Choosing moments to bound the energy of a C₁₂H₈ dication with two squares and one heptagon in the Pariser–Parr–Pople model

The neutral parent is C₁₂H₈, with the SMILES C=C1C2=CC=C2C=CC2=C1C=C2. Its 12 carbons, numbered in that order, have one π orbital each, and the 14 bonds are 1–2–…–12, 2–10, 3–6 and 9–12. The Hamiltonian is H = −Σ tᵢⱼhᵢⱼ + U Σ nᵢ↑nᵢ↓ + Σ Vᵢⱼ(nᵢ − 1)(nⱼ − 1), where hᵢⱼ = Σσ (c†ᵢσ cⱼσ + h.c.) hops along a bond. The hopping tᵢⱼ is 2.6 eV on 1–2 and 7–8, 2.2 eV on 2–3, 2–10, 6–7 and 8–9, and 2.4 eV on the other bonds, with U = 11.13 eV. The geometry is idealized as flat, with bonds of 1.4 Å, regular rings and radial bonds from the rings. The last sum has each pair of atoms once. At r Å apart, Vᵢⱼ is the Mataga–Nishimoto form U/(1 + Ur/14.4) rounded to 0.01 eV, which at the shortest distances gives 5.35 eV at 1.40 Å, 4.40 eV at 1.98 Å and 3.93 eV at 2.37 Å.

E₀ is the lowest energy of this finite lattice model with 10 π electrons. Which of nine families of constraints raise a lower bound on it most cheaply?

Bounds are rounded outwards (lower ones down, upper ones up), and in the table of candidates, shares between 1.5% and 2% are rounded down. Unless stated otherwise, gaps and percentages come from the printed numbers.

The Hückel levels are −5.855, −4.974, −3.629, −2.509, −0.714, 0 (twice), 0.708, 2.933, 3.031, 5.354 and 5.654 eV, so 10 free electrons close a shell below a gap of 0.714 eV, at a total of −35.36 eV. With the interaction, the best determinant found, which breaks spin symmetry with |n↑ − n↓| up to 0.59, gives E₀ ≤ −20.6737 eV, and a Lanczos vector of spin 0 over 627,264 determinants gives E₀ ≤ −22.7058 eV. Their difference, 2.0321 eV, serves as the correlation energy.

A ground state makes the matrix ⟨A†B⟩ positive semidefinite for A, B in any list of operators, and has ⟨A†(Σnᵢ − 10)⟩ = 0, so the least ⟨H⟩ under these conditions is a lower bound. The first list has 1, cᵢσ, nᵢ, nᵢ↑nᵢ↓, cᵢ↑cᵢ↓, the spins Sᵢ and their adjoints. Averaging over spin rotations and the symmetry (3↔10, 4↔11, 5↔12, 6↔9, 7↔8) leaves 261 unknown moments, and the bound is −33.5118 eV. No state has the optimal moments found. They make atom 2 empty, single and double with probabilities p₀ = 0.079, p₁ = 0.921 and p₂ = 0.000, for which Cauchy–Schwarz limits √(⟨h₁₂⟩² + ⟨h₂₃⟩² + ⟨h₂,₁₀⟩²) to √(8p₁)(√p₀ + √p₂) = 0.76, yet they have √(1.458² + 0.891² + 0.891²) = 1.93.

At atom 2 the equations of motion are
  [c₂↑, H] = −2.6c₁↑ − 2.2c₃↑ − 2.2c₁₀↑ + 11.13n₂↓c₂↑ + φc₂↑,
  [n₂↓c₂↑, H] = 11.13n₂↓c₂↑ + φn₂↓c₂↑ − 2.6(n₂↓c₁↑ − S⁻₂c₁↓ + c†₁↓c₂↑c₂↓) − 2.2(n₂↓c₃↑ − S⁻₂c₃↓ + c†₃↓c₂↑c₂↓) − 2.2(n₂↓c₁₀↑ − S⁻₂c₁₀↓ + c†₁₀↓c₂↑c₂↓),
where φ = 5.35(n₁ − 1) + 5.35(n₃ − 1) + 5.35(n₁₀ − 1) + 3.77(n₆ − 1) + … is the potential of the other atoms.
They suggest some of these nine candidates, each taken together with adjoints, spin-rotated images and i ↔ j:
- Hubbard operators: nᵢ↓cᵢ↑ on the 12 atoms
- bond hops: c†ᵢσ cⱼσ′ on the 14 bonds
- spin-dressed electrons: Sᶻᵢcⱼ↑ + S⁻ᵢcⱼ↓ on the 14 bonds
- charge-dressed electrons: nᵢcⱼ↑ on the 14 bonds
- spin twists: Sᵢ×Sⱼ on the 14 bonds
- distant charge dressings: nᵢcₖ↑ on the 17 pairs i, k two bonds apart
- distant pairs: cᵢσ cₖσ′ on the 17 pairs i, k two bonds apart
- three-site density matrices: ρ ⪰ 0 on the 21 connected triples
- stationarity conditions: ⟨[H, A†B]⟩ = 0, true of any eigenstate, for A and B of the form cᵢ↑ or nᵢ↓cᵢ↑

Each round tries every candidate left. The table gives the share of the remaining gap that it closes, and in brackets the moments that it adds. Of those that close at least 2% and a third of the round's largest share, the best per added moment is kept. A row ends when its family is kept, and too large means over 3500 moments. Nothing tried in round 6 reaches 2%, so we stop there. Figures for sets whose bounds aren't printed use unrounded values.

candidate | round 1 | round 2 | round 3 | round 4 | round 5 | round 6
Hubbard operators | 49% (103)
bond hops | 48% (409) | 25% (394) | 12% (362) | 22% (298)
spin-dressed electrons | 0% (341) | 22% (458) | 26% (744) | 17% (617) | 21% (617)
charge-dressed electrons | 17% (339) | 34% (456)
spin twists | 0% (48) | 0% (48) | 0% (48) | 0% (37) | 1.5% (106) | 0.3% (106)
distant charge dressings | 2% (455) | 26% (584) | 24% (881) | 22% (860) | 9% (839) | too large
distant pairs | 0% (247) | 0% (230) | 0% (230) | 0% (219) | <0.1% (193) | 0% (193)
three-site density matrices | 45% (771) | 41% (722) | 23% (605)
stationarity conditions | 0% (129) | 0% (129) | 0% (129) | 0% (129) | 0.4% (122) | 0.1% (122)

round | added | moments | largest block | seconds for the kept set | E₀ ≥ | gap/correlation energy
1 | Hubbard operators | 364 | 14 | 0.1 | −28.2707 | 274%
2 | charge-dressed electrons | 820 | 29 | 1 | −26.4044 | 182%
3 | three-site density matrices | 1425 | 29 | 4.9 | −25.5509 | 140%
4 | bond hops | 1723 | 29 | 5.7 | −24.9282 | 109%
5 | spin-dressed electrons | 2340 | 44 | 13 | −24.4526 | 86%

The distant charge dressings work together with the Hubbard operators: they raise the bound by 0.235 eV in round 1, but by 1.467 eV in round 2. Leaving one family out of the final set multiplies its gap by 1.40 (Hubbard operators), 1.14 (charge-dressed electrons), 1.21 (three-site density matrices), 1.35 (bond hops) and 1.27 (spin-dressed electrons).

Here are some uncertified moments of the optima found, beside the symmetry-averaged trial state's. Spin correlations are left out where the energy needn't fix them yet.

moment | round 1 | round 2 | round 5 | trial state
⟨n₁⟩ | 0.784 | 0.789 | 0.733 | 0.671
⟨n₂⟩ | 0.938 | 0.935 | 0.934 | 0.958
⟨n₃⟩ | 0.869 | 0.873 | 0.853 | 0.868
⟨n₄⟩ | 0.779 | 0.781 | 0.815 | 0.844
⟨n₅⟩ | 0.780 | 0.778 | 0.759 | 0.724
⟨n₁↑n₁↓⟩ | 0.030 | 0.035 | 0.035 | 0.039
⟨n₂↑n₂↓⟩ | 0.169 | 0.161 | 0.162 | 0.175
⟨n₃↑n₃↓⟩ | 0.069 | 0.075 | 0.095 | 0.111
⟨n₄↑n₄↓⟩ | 0.049 | 0.048 | 0.069 | 0.085
⟨n₅↑n₅↓⟩ | 0.039 | 0.044 | 0.053 | 0.060
⟨h₁₂⟩ | 1.374 | 1.353 | 1.325 | 1.410
⟨h₂₃⟩ | 0.875 | 0.875 | 0.874 | 0.802
⟨h₃₄⟩ | 0.952 | 0.932 | 0.944 | 1.177
⟨h₃₆⟩ | 0.806 | 0.783 | 0.777 | 0.482
⟨h₄₅⟩ | 1.092 | 1.076 | 0.992 | 0.819
⟨S₁·S₂⟩ | – | – | −0.264 | −0.291
⟨S₂·S₃⟩ | – | – | −0.115 | −0.092
⟨S₃·S₄⟩ | – | – | −0.163 | −0.271
⟨S₃·S₆⟩ | – | – | −0.126 | −0.052

The mean occupations per one-electron orbital, each rounded on its own, are:

level | round 1 | round 2 | round 5 | trial state
−5.855 | 1.978 | 1.963 | 1.938 | 1.943
−4.974 | 1.969 | 1.945 | 1.920 | 1.922
−3.629 | 1.924 | 1.911 | 1.911 | 1.906
−2.509 | 1.815 | 1.788 | 1.829 | 1.817
−0.714 | 0.959 | 0.960 | 1.090 | 1.125
0.000 | 0.568 | 0.575 | 0.505 | 0.445
0.708 | 0.179 | 0.197 | 0.153 | 0.180
2.933 | 0.022 | 0.040 | 0.060 | 0.079
3.031 | 0.014 | 0.028 | 0.039 | 0.051
5.354 | 0.002 | 0.008 | 0.030 | 0.046
5.654 | 0.002 | 0.009 | 0.021 | 0.040

With the multipliers checked in interval arithmetic, the families kept give −24.4526 ≤ E₀ ≤ −22.7058 eV.